Pairing of 35 active electrons in levels of a periodic 4×6 tight-binding lattice: quasi-spin bounds

Above one frozen level, the model keeps six levels at ε = 0, 1, 2, 3, 4, 5 (in model units), with room for 2, 2, 6, 2, 6, 2 time-reversed pairs. Of the 35 electrons, one in level 5 stays unpaired (seniority 1), and its fixed energy 4 is left out. With p_j pairs in level j, and S₊ = Σ S_j₊ creating a pair in any state,
H = 2 p₂ + 4 p₃ + 6 p₄ + 8 p₅ + 10 p₆ − G S₊S₋, G = 0.6.
Bound the lowest energy E in this sector.

Bounds are rounded outwards (lower ones down, upper ones up), and the terms that go into them to the safe side. Gaps come from the printed numbers, unless stated otherwise.

Blocking leaves Ω = 2, 2, 6, 2, 5, 2 places for 17 pairs. The levels are quasi-spins 1, 1, 3, 1, 5/2, 1, with S_j₊S_j₋ = p_j(Ω_j − p_j + 1). The Fermi sea p = (2, 2, 6, 2, 5, 0) gives E ≤ 80 − 0.6·(2·1 + 2·1 + 6·1 + 2·1 + 5·1) = 69.8. The total quasi-spin is ≤ 19/2, so its Casimir gives S₊S₋ ≤ 17·3 = 51 and E ≥ 80 − 0.6·51 = 49.4. The state φ that attains 51 fills each level to 17/19, and has energy (17/19)·100 − 30.6 ≤ 58.88.

Cauchy–Schwarz. Here the hole ordering S₊S₋ = S₋S₊ + 15 does better. With weights w = 0.069, 0.078, 0.268, 0.105, 0.318, 0.162 of sum 1, S₋S₊ ≤ Σ S_j₋S_j₊/w_j, so H ≥ Σ f_j(p_j) − 9 with convex f_j:
f₁ = −(0.6/0.069)(p + 1)(2 − p), increments 0, 17.39
f₂ = 2 p − (0.6/0.078)(p + 1)(2 − p), increments 2.00, 17.38
f₃ = 4 p − (0.6/0.268)(p + 1)(6 − p), increments −4.96, −0.48, 4.00, 8.48, 12.96, 17.43
f₄ = 6 p − (0.6/0.105)(p + 1)(2 − p), increments 6.00, 17.43
f₅ = 8 p − (0.6/0.318)(p + 1)(5 − p), increments 2.34, 6.11, 9.89, 13.66, 17.43
f₆ = 10 p − (0.6/0.162)(p + 1)(2 − p), increments 10.00, 17.41
The 17 smallest increments end at 17.43 (next: 17.43) and give p = (2, 2, 5, 2, 4, 2), so E ≥ 0 + 4 + 6.567 + 12 + 22.566 + 20 − 9 ≥ 56.13.

Hole pairs as bosons. The full levels have Σ 2ε_jΩ_j = 100, and S₊S₋ = S₋S₊ + 15. Since Ω_j − p_j ≥ S_j₋S_j₊/Ω_j, Cauchy–Schwarz shows that each of the 2 missing pairs takes away at most z, for any z > 10 with G Σ Ω_j/(z − 2ε_j) ≤ 1. At z = 17.423 that sum is 0.6·(2/17.423 + 2/15.423 + 6/13.423 + 2/11.423 + 5/9.423 + 2/7.423) < 1, so E ≥ 100 − 9 − 2·17.423 ≥ 56.15.

Two-level pieces. Write H as a sum of five pieces, each with one step of the spectrum and a share of G, so that E is at least the sum of their minima. With q pairs above level k, a piece is tridiagonal in q, for two quasi-spins that Perron–Frobenius makes maximal.
k | piece | quasi-spins | q | lowest ≥
1 | 2 q − 0.018 S₊S₋ | 1, 17/2 | 15 to 17 | 29.144
2 | 2 q − 0.072 S₊S₋ | 2, 15/2 | 13 to 15 | 22.694
3 | 2 q − 0.162 S₊S₋ | 5, 9/2 | 7 to 9 | 7.259
4 | 2 q − 0.18 S₊S₋ | 6, 7/2 | 5 to 7 | 2.793
5 | 2 q − 0.168 S₊S₋ | 17/2, 1 | 0 to 2 | −5.345
Piece 1 has diagonal (29.154, 31.388, 33.694) and off-diagonal −0.018·(8, √34). Shifted by −29.144, its pivots are 0.0100, 0.170, 4.5 > 0.
Piece 2 has diagonal (22.904, 25.552, 28.488) and off-diagonal −0.072·(√112, √90). Shifted by −22.694, its pivots are 0.210, 0.0932, 0.79 > 0.
Piece 3 has diagonal (8.978, 10.492, 12.654) and off-diagonal −0.162·(√160, √162). Shifted by −7.259, its pivots are 1.72, 0.790, 0.015 > 0.
Summing all five, E ≥ 56.54.

Barta. No off-diagonal element of H is positive, so E is at least the least local energy Hψ/ψ of any ψ > 0. With the amplitude Π x_j^p_j on each placement of the 17 pairs, Hψ/ψ = Σ 2ε_j p_j − G[17 + (Σ p_j/x_j)(Σ (Ω_j − p_j) x_j)]. For x = 1, 0.8852, 0.7704, 0.6556, 0.5408, 0.426, the five lowest of the 21 fillings p and the highest are
(0, 2, 6, 2, 5, 2): 100 − 0.6·(17 + 27.0386·2) ≥ 57.353
(2, 0, 6, 2, 5, 2): 96 − 0.6·(17 + 26.77921·1.7704) ≥ 57.354
(2, 2, 4, 2, 5, 2): 92 − 0.6·(17 + 26.4426·1.5408) ≥ 57.354
(2, 2, 6, 0, 5, 2): 88 − 0.6·(17 + 25.988·1.3112) ≥ 57.354
(2, 2, 6, 2, 3, 2): 84 − 0.6·(17 + 25.3404·1.0816) ≥ 57.355
(1, 2, 6, 2, 5, 1): 90 − 0.6·(17 + 25.6912·1.426) ≥ 57.818
So E ≥ 57.353.

The projected BCS state (S₁₊ + 0.88 S₂₊ + 0.76 S₃₊ + 0.65 S₄₊ + 0.53 S₅₊ + 0.42 S₆₊)¹⁷|blocked⟩/17! has a squared norm of about 0.000240, the t¹⁷ coefficient of (1 + t)² (1 + 0.7744 t)² (1 + 0.5776 t)⁶ (1 + 0.4225 t)² (1 + 0.2809 t)⁵ (1 + 0.1764 t)². It has ⟨p⟩ ≈ 1.91, 1.89, 5.56, 1.80, 4.27, 1.56 and, from unrounded values, Σ 2ε_j⟨p_j⟩ ≤ 86.6274 and ⟨S₊S₋⟩ ≥ 48.64595, so E ≤ 86.6274 − 0.6·48.64595 ≤ 57.4399. Barta's least and greatest local energies Hψ/ψ for a converged ψ > 0 (21 components, 20 ms) give 57.4391 ≤ E ≤ 57.4392, with ⟨p⟩ ≈ 1.91, 1.89, 5.56, 1.80, 4.28, 1.56. That upper bound is a gain of 12.3608 on the sea, of which this projected state misses 0.0057%.

The column G = 0.6 gives the gap from each lower bound above to 57.4392, as a share of that gain. The other two use their own gains, and retuned, unrounded bounds.
method | G = 0.15 | G = 0.6 | G = 2.4 | time
Casimir | 900% | 65% | 13% | <1 ms
Cauchy–Schwarz | 18% | 11% | 6.7% | 50 ms
bosons | 99% | 10% | 6.7% | 0.2 s
two-level pieces | 152% | 7.3% | 0.39% | 0.1 s
Barta | 41% | 0.70% | 0.029% | 20 ms